Bounds on the spin states of a dimer of σ-bonded four-orbital ions with nine electrons

The cluster has eight orbitals and nine electrons, with model parameters in eV:
- ion A: orbitals σ, a, b and c at ε = 0; U = 2.5, J = 0.5
- ion B: orbitals σ, a, b and c at ε = −2; U = 2.5, J = 0.5
Each atom has Σ εᵢnᵢ + U Σ nᵢ↑nᵢ↓, plus Kanamori's (U − 5J/2)nᵢnⱼ − 2J Sᵢ·Sⱼ + J(c†ᵢ↑c†ᵢ↓cⱼ↓cⱼ↑ + h.c.) for each pair of its orbitals. The hopping −t Σσ (c†ᵢσ cⱼσ + h.c.) has t = 1 for A(σ)–B(σ).

E(S) is this finite model's lowest energy with total spin S, measured from 9 eV, the rounded minimum without hopping. Which spin is lowest, and how much of the Hilbert space does a proof need?

Bounds are rounded outwards (lower ones down, upper ones up, after a tiny safety margin that can shift even round values). Differences and percentages come from the printed numbers, and those marked ≤ are rounded up.

Write n(s) for an atom with n electrons and spin s. The atomic multiplets used below are
- A: 3(3/2) at 3; 3(1/2) at 4.5; 4(2) at 6; 4(1) at 8; 4(0) at 9; 5(3/2) at 13; 5(1/2) at 14.5
- B: 4(2) at −2; 4(1) at 0 and 1; 4(0) at 1 and 2; 5(3/2) at 3; 5(1/2) at 4.5; 6(1) at 9; 6(0) at 10

Sort the states of spin S into classes by the multiplet on each atom. If a state's parts have lengths xₖ, then ⟨H⟩ ≥ Σ fₖxₖ² − 2Σ τₖₗxₖxₗ, where fₖ is class k's atomic energy and τₖₗ, for l < k, is the norm of the hopping between two classes. So this comparison matrix's lowest eigenvalue bounds E(S) from below. H also conserves the parity of the electron count in each of {A(σ), B(σ)}, A(a), A(b), A(c), B(a), B(b) and B(c), so each parity sector can have its own matrix, and E(S) is at least the least of their bounds. Numerically a lowest state lies in (even, odd, odd, odd, odd, even, odd) for S = 1/2 and (odd, odd, odd, odd, odd, odd, odd) for S = 7/2. There the matrix has 13 classes for S = 1/2 and two classes for S = 7/2.

class | A B | f | τ to earlier rows, S = 1/2 | τ to earlier rows, S = 7/2 | x² at the bound, S = 1/2 | true weight
1 | 4(2) 5(3/2) | 0 | – | – | 0.827 | 0.841
2 | 4(1) 5(3/2) | 2 | – | no such state | 0.007 | 0.003
3 | 5(3/2) 4(2) | 2 | no such state | 1.00 to 1 | – | –
4 | 3(3/2) 6(1) | 3 | 1.12 to 1, 0.289 to 2 | no such state | 0.097 | 0.096
5 | 4(1) 5(1/2) | 3.5 | 0.816 to 4 | no such state | 0.016 | 0.011
6 | 5(3/2) 4(1) | 4 | 0.791 to 1, 0.204 to 2, 0.577 to 5 | no such state | 0.030 | 0.029
7 | 3(1/2) 6(1) | 4.5 | 1.15 to 2, 0.408 to 5 | no such state | 0.0009 | <10⁻⁵
8 | 4(0) 5(1/2) | 4.5 | 0.707 to 7 | no such state | 0.0002 | <10⁻⁵
9 | 5(3/2) 4(1) | 5 | 0.791 to 1, 0.204 to 2, 0.577 to 5 | no such state | 0.020 | 0.020
10 | 3(1/2) 6(0) | 5.5 | 1.22 to 5, 0.707 to 8 | no such state | 0.0007 | <10⁻⁵
11 | 5(1/2) 4(1) | 5.5 | 0.816 to 2, 0.289 to 5, 0.500 to 8 | no such state | 0.0003 | <10⁻⁵
12 | 5(1/2) 4(0) | 6.5 | 0.866 to 5, 0.500 to 8 | no such state | 0.0003 | <10⁻⁵
13 | 5(1/2) 4(1) | 6.5 | 0.816 to 2, 0.289 to 5, 0.500 to 8 | no such state | 0.0002 | <10⁻⁵
14 | 5(1/2) 4(0) | 7.5 | 0.866 to 5, 0.500 to 8 | no such state | 0.0002 | <10⁻⁵

With their entries unrounded, the matrices' lowest eigenvalues are at least −0.6585 and −0.4143. Next, keep all states below a cut in f. Alone they give an upper bound. Keeping their coupling to the rest, whose own block is replaced by floors from its comparison matrix, gives a lower bound. For S = 1/2 the cuts keep 4, 44 and 1116 of 2352 states. The last row is a verified diagonalization, and the others took 55 s in all.

method | E(1/2) | E(3/2) | E(5/2) | E(7/2)
classes by charge alone | ≥ −1.178 | ≥ −1.177 | ≥ −1.157 | ≥ −0.415
classes by multiplet | ≥ −1.056 | ≥ −1.216 | ≥ −0.916 | ≥ −0.415
classes by multiplet and parity | ≥ −0.659 | ≥ −0.618 | ≥ −0.430 | ≥ −0.415
cut at 1 eV | [−0.659, 0.001] | [−0.618, 0.001] | [−0.430, 0.001] | [−0.415, 0.001]
cut at 3 eV | [−0.659, −0.039] | [−0.618, −0.139] | [−0.430, −0.270] | [−0.415, −0.414]
cut at 6 eV | [−0.647, −0.646] | [−0.576, −0.575] | [−0.430, −0.429] | [−0.415, −0.414]
all states | [−0.6465, −0.6464] | [−0.5757, −0.5756] | [−0.4292, −0.4291] | [−0.4143, −0.4142]

For S = 1/2 the multiplet bound in the sector shown misses the last row's upper end by 0.0121 eV, or 1.9% of |E(1/2)|, which measures the gain from hopping. Making the true state's couplings between classes all negative changes nothing, so the slack comes from its parts not attaining the norms and floors. Finer classes needn't help: for S = 3/2, splitting the charge classes by multiplet lowers the bound. The ground state is a doublet, and the quartet is 70.7 to 70.9 meV higher. Given its upper bound, the rows down to classes by multiplet and parity already exclude the other spins shown. Successive intervals from S = 1/2 are in the ratio 1 : 2.07 : 0.21, where a Heisenberg coupling gives 1 : 5/3 : 7/3 and pure double exchange gives equal ones.

With every hopping scaled, the bound by multiplet and parity and a numerical eigenvector give these brackets.

factor | E(1/2) | E(3/2) | E(5/2) | E(7/2) | width/|E(1/2)|
0.25 | [−0.04343, −0.04341] | [−0.03510, −0.03508] | [−0.02450, −0.02419] | [−0.03078, −0.03077] | ≤0.05%
0.5 | [−0.17151, −0.17122] | [−0.14297, −0.14209] | [−0.0990, −0.0942] | [−0.11804, −0.11803] | 0.17%
1.5 | [−1.412, −1.332] | [−1.499, −1.248] | [−1.07796, −1.07795] | [−0.80278, −0.80277] | 6.0%
2 | [−2.381, −2.139] | [−2.658, −2.060] | [−1.90872, −1.90871] | [−1.23607, −1.23606] | 11%